Band bottom of a tetragonal array of quantum dots with space group P4/mmm

A particle in the infinite continuum has H = −∇²/(4π²) + V. The cell is spanned by perpendicular vectors of lengths 1, 1 and 1.25. With centres in fractional coordinates, V = −8 in balls of radius 0.16 centred at (0.2, 1/2, 0.2), (0.2, 1/2, 0.8), (1/2, 0.2, 0.2), (1/2, 0.2, 0.8), (1/2, 0.8, 0.2), (1/2, 0.8, 0.8), (0.8, 1/2, 0.2) and (0.8, 1/2, 0.8); and V = 0 elsewhere. Bound its least energy E₀.

Bounds are rounded outwards (lower ones down, upper ones up), and each term in a sum's upper bound is rounded up. Percentage widths come from the printed numbers.

The balls fill f = 8×(4π/3)×0.16³/1.25 ≈ 0.10981 of the cell. So ⟨V⟩ ≈ −0.8785, its variance is σ² ≈ 6.256, and −8 ≤ E₀ ≤ −0.87. Wave vectors are listed in the reciprocal basis, so exp(2πi G·r) is periodic for integers G = (h, j, l), and |G|² = h² + j² + 0.64l². The ground state is periodic, and every wave but the constant has kinetic energy t = |G|² ≥ 0.64. Temple's bound fails, since 0.64 − 8 doesn't exceed ⟨V⟩. Capping all those t at 0.64 lowers H to 0.64 + V minus 0.64 times the projector on the constant. So E is a lower bound if 0.64 + V − E is positive, with harmonic mean at least 0.64. At E = −7.44 that mean is 1/(0.10981/0.08 + 0.89019/8.08) ≈ 0.674.

The Fourier coefficients are V(G) = V f F S, where F = 3(sin x − x cos x)/x³ at x = 2π|G| × radius, and S is the mean of exp(−2πi G·r) over the centres. Let w sum |V(G)|² over a set of equivalent G, so that by Parseval the w total σ². Off the constant, H ≥ t − 8, so by the Schur complement any E below −7.36 with Σ w/(t − 8 − E) ≤ ⟨V⟩ − E is a lower bound. Try E = −7.4, with F and w calculated from unrounded values:

G | count | t | x | F | S | w | w/(t − 0.6) ≤
(0, 0, 1) | 2 | 0.64 | 0.80 | 0.937 | 0.309 | 0.12934 | 3.234
(1, 0, 0) | 4 | 1 | 1.01 | 0.903 | −0.345 | 0.3001 | 0.751
(1, 0, 1) | 8 | 1.64 | 1.29 | 0.844 | −0.107 | 0.0501 | 0.049
(1, 1, 0) | 4 | 2 | 1.42 | 0.812 | −0.309 | 0.194 | 0.139
(0, 0, 2) | 2 | 2.56 | 1.61 | 0.764 | −0.809 | 0.5897 | 0.301
(1, 1, 1) | 8 | 2.64 | 1.63 | 0.757 | −0.095 | 0.0323 | 0.016
(1, 0, 2) | 8 | 3.56 | 1.90 | 0.683 | 0.280 | 0.225 | 0.077
(2, 0, 0) | 4 | 4 | 2.01 | 0.650 | 0.095 | 0.0119 | 0.004

The remaining 4.724, or 76% of σ², has t ≥ 4.56 and adds at most 1.193. The total, 5.764, is under ⟨V⟩ − E ≥ 6.521, so E₀ ≥ −7.4, which beats −7.44.

In real space, cut out a ball of radius 0.2 around each dot, with a free (Neumann) wall, which can only lower the energy. These don't overlap, and H ≥ 0 between them. At E = −4.86 the radial solution sin(qr)/r has q ≈ 11.134, no node, and u′/u ≈ −8.63 at r = 0.16. The outer solution, with decay rate 13.85 and no slope at the wall, has the lower value −8.66 there. Joined, they make a positive u with Hu ≥ Eu, so E₀ ≥ −4.86, which is better than −7.4.

Now keep all waves below t = Λ, and write [g] for a function's matrix in them. Schur's bound subtracts ([V²] − [V]²)/(Λ − 8 − E) from [V]. Capping the kinetic energy at Λ replaces [V] by [1/(Λ + V − E)]⁻¹ − Λ + E, since a positive g is at least [1/g]⁻¹. Either way, E is a lower bound if t plus that matrix has no eigenvalue below E.

waves | Λ | Ritz (upper) | Schur | capped | width/(⟨V⟩ − E₀) | time
1 | 0.640 | −0.87 | −8.22 | −7.44 | 266% | 3 ms
19 | 2.56 | −1.30 | −7.39 | −5.97 | 189% | 5 ms
41 | 4.56 | −1.71 | −6.49 | −4.91 | 129% | 7 ms
139 | 9.64 | −2.85 | −4.58 | −3.82 | 39% | 25 ms
399 | 18.2 | −3.33 | −3.61 | −3.55 | 8.9% | 0.2 s
1011 | 33.4 | −3.353 | −3.467 | −3.451 | 4.0% | 2.0 s

So −3.451 ≤ E₀ ≤ −3.353. The table's percentages take ⟨V⟩ − E₀ as 2.4745. From 139 waves on, the width falls about as Λ^−1.8. The Ritz state has kinetic energy 2.3, and 71% of its weight in the balls, which fill 11%.

Second-order perturbation theory has Σw/t ≈ 0.202 + 0.300 + 0.031 + 0.097 + 0.230 + 0.012 + 0.063 + 0.003, plus at most 1.036. Its energy, in [−2.86, −1.81], is provably too high.

At other strengths:

V scaled by | ⟨V⟩ | capped, one wave | E₀ from 399 waves
−1 | 0.88 | 0.06 | [0.293, 0.310]
0.25 | −0.22 | −1.46 | [−0.344, −0.334]
1 | −0.88 | −7.44 | [−3.55, −3.33]
4 | −3.51 | −31.44 | [−25.8, −24.3]